Thermal correlation of the spin-½ Ising ferromagnet in a tilted field on the diamond lattice at T = 6

The infinite diamond lattice has sites A and B in each cell (x,y,z). The bonds are A–B, A–B(−1,0,0), A–B(0,−1,0), A–B(0,0,−1) and their translates, where a bare letter means cell 0. Each site has Pauli matrices X, Y, Z, and H is the sum of −ZᵢZⱼ over bonds and −2 Xᵢ − Zᵢ over sites. Bound ⟨Z₁Z₂⟩, where spin 1 is on A and spin 2 is on B, in any equilibrium state at temperature T = 6 that has all of H's symmetries.

Bounds are rounded outwards (lower ones down, upper ones up), unless marked "about". Gaps come from the printed numbers.

In equilibrium no local operator a can lower the free energy, which gives the energy–entropy balance ⟨a†[H,a]⟩/T ≥ ⟨a†a⟩ ln(⟨a†a⟩/⟨aa†⟩). The right side is convex, and so at least its tangent (1 + t)⟨a†a⟩ − c⟨aa†⟩ whenever c ≥ eᵗ.

Number the nearby sites 3 = B(−1,0,0), 4 = B(0,−1,0), 5 = B(0,0,−1), 6 = A(1,0,0), 7 = A(0,1,0), 8 = A(0,0,1). Then [H, X₁] = −2iY₁Z₂ − 2iY₁Z₃ − 2iY₁Z₄ − 2iY₁Z₅ − 2iY₁ and [H, Z₁] = 4iY₁, and so on. Symmetry, with complex conjugation, reduces the averages needed below to m₁ = ⟨Z₁Z₂⟩, m₂ = ⟨X₁⟩, m₃ = ⟨Z₁⟩, m₄ = ⟨X₁Z₂⟩, m₅ = ⟨X₁X₂⟩, m₆ = ⟨Y₁Y₂⟩, m₇ = ⟨Z₂Z₃⟩, m₈ = ⟨Z₁Z₂Z₃⟩ and m₉ = ⟨X₁Z₂Z₃⟩. Each inequality is scaled to whole numbers.

For a lower bound:
a = X₂ + iY₂ + Z₂ has ⟨a†a⟩ = 3 + 2m₂ − 2m₃, ⟨aa†⟩ = 3 − 2m₂ + 2m₃ and ⟨a†[H,a]⟩ = 4 + 16m₁ + 6m₂ − 16m₃ − 8m₄, and with t = 1/8, c = 17/15 gives 83 + 320m₁ − 422m₂ + 222m₃ − 160m₄ ≥ 0.
a = X₂ + iY₂ has ⟨a†a⟩ = 2 − 2m₃, ⟨aa†⟩ = 2 + 2m₃ and ⟨a†[H,a]⟩ = −4 + 16m₁ + 4m₂ − 12m₃, and with t = −1/2, c = 5/8 gives −5 + 32m₁ + 8m₂ + 3m₃ ≥ 0.
a = X₂ − iY₂ − Z₂ has ⟨a†a⟩ = 3 + 2m₂ + 2m₃, ⟨aa†⟩ = 3 − 2m₂ − 2m₃ and ⟨a†[H,a]⟩ = 12 + 16m₁ + 10m₂ + 24m₃ + 8m₄, and with t = 1, c = 11/4 gives 51 + 32m₁ − 94m₂ − 66m₃ + 16m₄ ≥ 0.
Added with weights 1, 165, 10, these make −232 + 5920m₁ − 42m₂ + 57m₃ ≥ 0. As no m exceeds 1 in size, m₁ ≥ 133/5920, about 0.022.

For an upper bound:
a = X₁X₂ + Y₁Y₂ + Z₁Z₂ has ⟨a†a⟩ = 3 − 2m₁ − 2m₅ − 2m₆, ⟨aa†⟩ = 3 − 2m₁ − 2m₅ − 2m₆ and ⟨a†[H,a]⟩ = 24m₁ − 24m₇, and with t = 0, c = 1 gives m₁ − m₇ ≥ 0.
a = X₂ + iY₂ − Z₁X₂ − iZ₁Y₂ has ⟨a†a⟩ = 4 + 4m₁ − 8m₃, ⟨aa†⟩ = 4 − 4m₁ and ⟨a†[H,a]⟩ = 24m₁ + 16m₂ − 24m₃ − 16m₄ + 24m₇ − 24m₈, and with t = 1/2, c = 5/3 gives 1 − 13m₁ + 4m₂ + 12m₃ − 4m₄ + 6m₇ − 6m₈ ≥ 0.
a = X₂ + iY₂ − Z₁X₂ − iZ₁Y₂, again, with t = 1, c = 11/4 gives 9 − 45m₁ + 8m₂ + 36m₃ − 8m₄ + 12m₇ − 12m₈ ≥ 0.
a = −iY₂ − Z₂ + Z₁X₂ has ⟨a†a⟩ = 3 + 2m₁ + 2m₂, ⟨aa†⟩ = 3 − 2m₁ − 2m₂ and ⟨a†[H,a]⟩ = 12 + 20m₁ + 14m₂ + 8m₃ + 2m₄ + 4m₆ + 12m₇ + 6m₉, and with t = 3/2, c = 9/2 gives 24 − 32m₁ − 35m₂ + 4m₃ + m₄ + 2m₆ + 6m₇ + 3m₉ ≥ 0.
a = X₂ − iY₂ + Z₁X₂ − iZ₁Y₂ has ⟨a†a⟩ = 4 + 4m₁ + 8m₃, ⟨aa†⟩ = 4 − 4m₁ and ⟨a†[H,a]⟩ = 16 + 40m₁ + 16m₂ + 56m₃ + 16m₄ + 24m₇ + 24m₈, and with t = 3/2, c = 9/2 gives 8 − 16m₁ + 2m₂ − 8m₃ + 2m₄ + 3m₇ + 3m₈ ≥ 0.
Added with weights 251, 9, 5, 4, 38, these make 454 − 827m₁ + 12m₂ + 4m₄ + 8m₆ + m₇ + 12m₉ ≥ 0. As no m exceeds 1 in size, m₁ ≤ 491/827, about 0.594.

Imposing this for every a on k connected sites, at 12 equally spaced t up to ±1.1, with stationarity and positive density matrices on k + 1 sites, is a semidefinite program. Gaps are relative to the last interval's midpoint, 0.279.
k | shapes of k sites | unknown averages | m₁ ≥ | m₁ ≤ | gap | time
1 | 1 | 6 | 0.104 | 0.989 | 317% | 0.08 s
2 | 1 | 20 | 0.154 | 0.502 | 125% | 0.1 s
3 | 1 | 128 | 0.176 | 0.382 | 74% | 2 s

At k = 3, the range is [−0.837, 0.848] without the balance inequalities, [0.169, 0.844] with only the negative t, [0.102, 0.390] with only the positive t, and [0.175, 0.460] with four t up to ±0.9. Leaving out stationarity gives [0.161, 0.409]. At other temperatures, with the t spaced to suit, it is [0.038, 0.051] at T = 24, [0.074, 0.125] at T = 12, [0.412, 0.844] at T = 3 and [0.579, 0.844] at T = 3/2.